Moment hierarchy for the transverse-field Ising ferromagnet on the diamond-decorated CdSO₄ net, J = (−1, −1, −1, −1), h = 2.5

Spins 1/2 with Pauli matrices X, Y, Z sit on the infinite CdSO₄ net with every bond replaced by a bonded pair of sites, each joined to both its ends. Its 3D cell has ten sites (A1, A2, B1 to B4, C1 to C4), and B1(−1,0,0) is B1 shifted by (−1,0,0) cells. Each cell's 20 bonds form four symmetry classes:
class 1, J₁ = −1: A1–B1, A1–B1(−1,0,0), A1–B2, A1–B2(−1,0,0), A2–B3, A2–B3(0,1,0), A2–B4, A2–B4(0,1,0) (making one-dimensional strands)
class 2, J₂ = −1: B1–B2, B3–B4 (making dimers)
class 3, J₃ = −1: A1–C1, A1–C2, A1–C3(0,0,1), A1–C4(0,0,1), A2–C1, A2–C2, A2–C3, A2–C4 (making one-dimensional strands)
class 4, J₄ = −1: C1–C2, C3–C4 (making dimers)
H = Σ J ZᵢZⱼ − h Σ Xᵢ counts each bond once, with h = 2.5. Bound the ground-state energy per site, e.

Bounds and proved ranges are rounded outwards (lower ends down, upper ends up). Gaps and percentages come from the printed numbers.

Let z₁, z₂, z₃, z₄ be the means of ⟨ZZ⟩ over each class and x(A), x(B), x(C) those of ⟨X⟩ over each letter's sites. Then e = −0.8 z₁ − 0.2 z₂ − 0.8 z₃ − 0.2 z₄ − 0.5 x(A) − x(B) − x(C). Squares give a first bound. Products are symmetrized, so that anticommuting strings cancel, and a string outside H is bounded by ±1.
Call A1 site 0 and B1, B2, B1(−1,0,0), B2(−1,0,0), C1, C2, C3(0,0,1), C4(0,0,1) sites 1 to 8, with T₁ = Z₀Z₁+Z₀Z₂+Z₀Z₃+Z₀Z₄, T₂ = Z₀Z₅+Z₀Z₆+Z₀Z₇+Z₀Z₈ and T₃ = X₀. For V = −1.35 + 0.12 T₁ + 0.12 T₂ + T₃,
  0 ≤ V² = 1.8225 − 0.324 T₁ − 0.324 T₂ − 2.7 T₃ + 0.0144 T₁² + 0.0288 T₁T₂ + 0.24 T₁T₃ + 0.0144 T₂² + 0.24 T₂T₃ + T₃².
On average T₁ = 4z₁, T₂ = 4z₃, T₃ = x(A), T₁² ≤ 12 + 4z₂, T₁T₂ ≤ 16, T₁T₃ = 0, T₂² ≤ 12 + 4z₄, T₂T₃ = 0 and T₃² = 1, so −1.296 z₁ + 0.0576 z₂ − 1.296 z₃ + 0.0576 z₄ − 2.7 x(A) ≥ −3.6289.
Call B1 site 0 and A1, A1(1,0,0), B2 sites 1 to 3, with T₁ = Z₀Z₁+Z₀Z₂, T₂ = Z₀Z₃ and T₃ = X₀. For V = −1.3 + 0.34 T₁ + 0.22 T₂ + T₃,
  0 ≤ V² = 1.69 − 0.884 T₁ − 0.572 T₂ − 2.6 T₃ + 0.1156 T₁² + 0.1496 T₁T₂ + 0.68 T₁T₃ + 0.0484 T₂² + 0.44 T₂T₃ + T₃².
On average T₁ = 2z₁, T₂ = z₂, T₃ = x(B), T₁² ≤ 4, T₁T₂ = 2z₁, T₁T₃ = 0, T₂² = 1, T₂T₃ = 0 and T₃² = 1, so −1.4688 z₁ − 0.572 z₂ − 2.6 x(B) ≥ −3.2008.
Call C1 site 0 and A1, A2, C2 sites 1 to 3, with T₁ = Z₀Z₁+Z₀Z₂, T₂ = Z₀Z₃ and T₃ = X₀. For V = −1.3 + 0.34 T₁ + 0.22 T₂ + T₃,
  0 ≤ V² = 1.69 − 0.884 T₁ − 0.572 T₂ − 2.6 T₃ + 0.1156 T₁² + 0.1496 T₁T₂ + 0.68 T₁T₃ + 0.0484 T₂² + 0.44 T₂T₃ + T₃².
On average T₁ = 2z₃, T₂ = z₄, T₃ = x(C), T₁² ≤ 4, T₁T₂ = 2z₃, T₁T₃ = 0, T₂² = 1, T₂T₃ = 0 and T₃² = 1, so −1.4688 z₃ − 0.572 z₄ − 2.6 x(C) ≥ −3.2008.
Multiplying by 5/27, 0.3813 and 0.3813 and adding gives e ≥ −3.11295 + R, with the remainder R = 0.00006 z₁ + 0.00744 z₂ + 0.00006 z₃ + 0.00744 z₄ − 0.00862 x(B) − 0.00862 x(C) (rounded away from zero). Since z₁ ≥ −1, z₂ ≥ −1, z₃ ≥ −1, z₄ ≥ −1, x(B) ≤ 1 and x(C) ≤ 1, R ≥ −0.03224. So e ≥ −3.1452.

Any state bounds e from above. These repeat a unit along the given cell vectors, perhaps with commuting or disjoint gates on top, so that interval arithmetic can evaluate them on the infinite lattice.
optimized unit | repeated by | e ≤
ten unentangled spins | (1,0,0) (0,1,0) (0,0,1) | −2.8512
ten spins with 20 commuting gates exp(−iθSᶻSᶻ), one a bond, in local axes | (1,0,0) (0,1,0) (0,0,1) | −2.8693
one 12-site and one 8-site cluster | (1,0,0) (0,1,0) (0,0,2) | −2.8662
one 12-site and one 8-site cluster joined by four 4-site gates | (1,0,0) (0,1,0) (0,0,2) | −2.8710

The matrix ⟨P†Q⟩ over any list of operators is positive semidefinite in every state. A ground state averaged over symmetries keeps its energy, so entries can be equated under translations and 32 point operations, and many vanish or coincide by spin symmetries and time reversal. Optimizing over the remaining entries, or moments, is a semidefinite program, whose dual certificate is verified in interval arithmetic. Lists are centred on A1, B1 and C1, with 1 included, and reach is the sum of an operator's sites' distances from the centre, in bonds. For example, with A1, B1, C1, B2 as sites 0 to 3, the matrix's real part includes
P \ Q | Z₀ | Z₁ | Z₂ | Z₃ | iY₀
Z₀ | 1 | z₁ | z₃ | z₁ | x(A)
Z₁ | z₁ | 1 | ⟨Z₁Z₂⟩ | z₂ | 0
Z₂ | z₃ | ⟨Z₁Z₂⟩ | 1 | ⟨Z₂Z₃⟩ | 0
Z₃ | z₁ | z₂ | ⟨Z₂Z₃⟩ | 1 | 0
iY₀ | x(A) | 0 | 0 | 0 | 1

rung | operators added (how many at each centre) | moments | e ≥ | relative gap to −2.8710 | seconds
1 | X, Y, Z to reach 1 (27+12+12); H's own bond strings to reach 1 (8+3+3) | 53 | −2.9676 | 3.4% | <0.1
2 | X, Y, Z to reach 2 (39+48+48); H's own bond strings to reach 2 (12+5+5) | 145 | −2.9268 | 1.9% | 0.1
3 | other Pauli strings on bonds to reach 1 (64+24+24) | 293 | −2.8970 | 0.91% | 0.2
4 | products of spins two steps apart to reach 2 (252+117+117) | 1318 | −2.8870 | 0.56% | 3
5 | X, Y, Z to reach 3 (111+66+66); H's own bond strings to reach 5 (44+35+35); other Pauli strings on bonds to reach 3 (160+136+136) | 4465 | −2.8799 | 0.31% | 32

Starting from rung 4's −2.8870, each group of operators is either dropped or extended by one shell, and the extensions' gains were used to choose rung 5:
operators | e ≥ if dropped | next reach (how many) | moments | e ≥ if extended
X, Y, Z | −2.8890 | 3 (111+66+66) | 2037 | −2.8827
H's own bond strings | −2.8881 | 3 (20+17+17) | 1526 | −2.8864
other Pauli strings on bonds | −2.8929 | 2 (96+40+40) | 1446 | −2.8860
products of spins two steps apart | −2.8970 | 3 (252+225+225) | 1616 | −2.8868
Dropping products of spins two steps apart costs most, 0.01 or 63% of that rung's gap. Of the extensions that were run, that of X, Y, Z gains most, 0.0043 or 27% of that rung's gap.

Rung 5 raises the −3.1452 worked out above to −2.8799, with a separate certificate that isn't printed. So −2.8799 ≤ e ≤ −2.8710, which is 0.0198 to 0.0287 below the unentangled state's −2.8512. Quantum Monte Carlo on 1440 sites at temperature 1/10 gives an uncertified −2.8722 ± 0.0008. Minimizing and maximizing a mean under rung 4 and e ≤ −2.8710 bounds it too.
symmetry-averaged mean | rung 5, uncertified | best trial state | proved range
z₁ | 0.601 | 0.617 | 0.442 to 0.720
z₂ | 0.508 | 0.518 | 0.326 to 0.661
z₃ | 0.601 | 0.616 | not run
z₄ | 0.508 | 0.520 | not run
x(A) | 0.483 | 0.453 | not run
x(B) | 0.737 | 0.725 | not run
x(C) | 0.737 | 0.725 | 0.620 to 0.850
ZZ on A1–A2 (2 steps) | 0.747 | not run | 0.501 to 0.884
ZZ on A1–A1(1,0,0) (2 steps) | 0.747 | not run | 0.501 to 0.884
ZZ on A1–B3 (3 steps) | 0.574 | not run | 0.368 to 0.715
ZZ on A1–C1(1,0,0) (3 steps) | 0.574 | not run | not run
ZZ on A1–A2(1,0,0) (4 steps) | 0.753 | not run | not run

At other values of h, rung 4 and a state with commuting gates, its repeating unit and angles chosen afresh for each row, give these bounds, beside some of the rung's uncertified means:
h | e ≥ | e ≤ | relative gap | x(A) | x(B) | x(C) | ZZ on A1–A2
1 | −2.1451 | −2.1446 | 0.023% | 0.14 | 0.33 | 0.33 | 0.98
1.5 | −2.3243 | −2.3224 | 0.082% | 0.23 | 0.48 | 0.48 | 0.95
2 | −2.5720 | −2.5653 | 0.26% | 0.35 | 0.62 | 0.62 | 0.87
3 | −3.2668 | −3.2324 | 1.1% | 0.69 | 0.85 | 0.85 | 0.49
3.5 | −3.6991 | −3.6599 | 1.1% | 0.82 | 0.92 | 0.92 | 0.28
4.5 | −4.6359 | −4.6227 | 0.29% | 0.92 | 0.97 | 0.97 | 0.11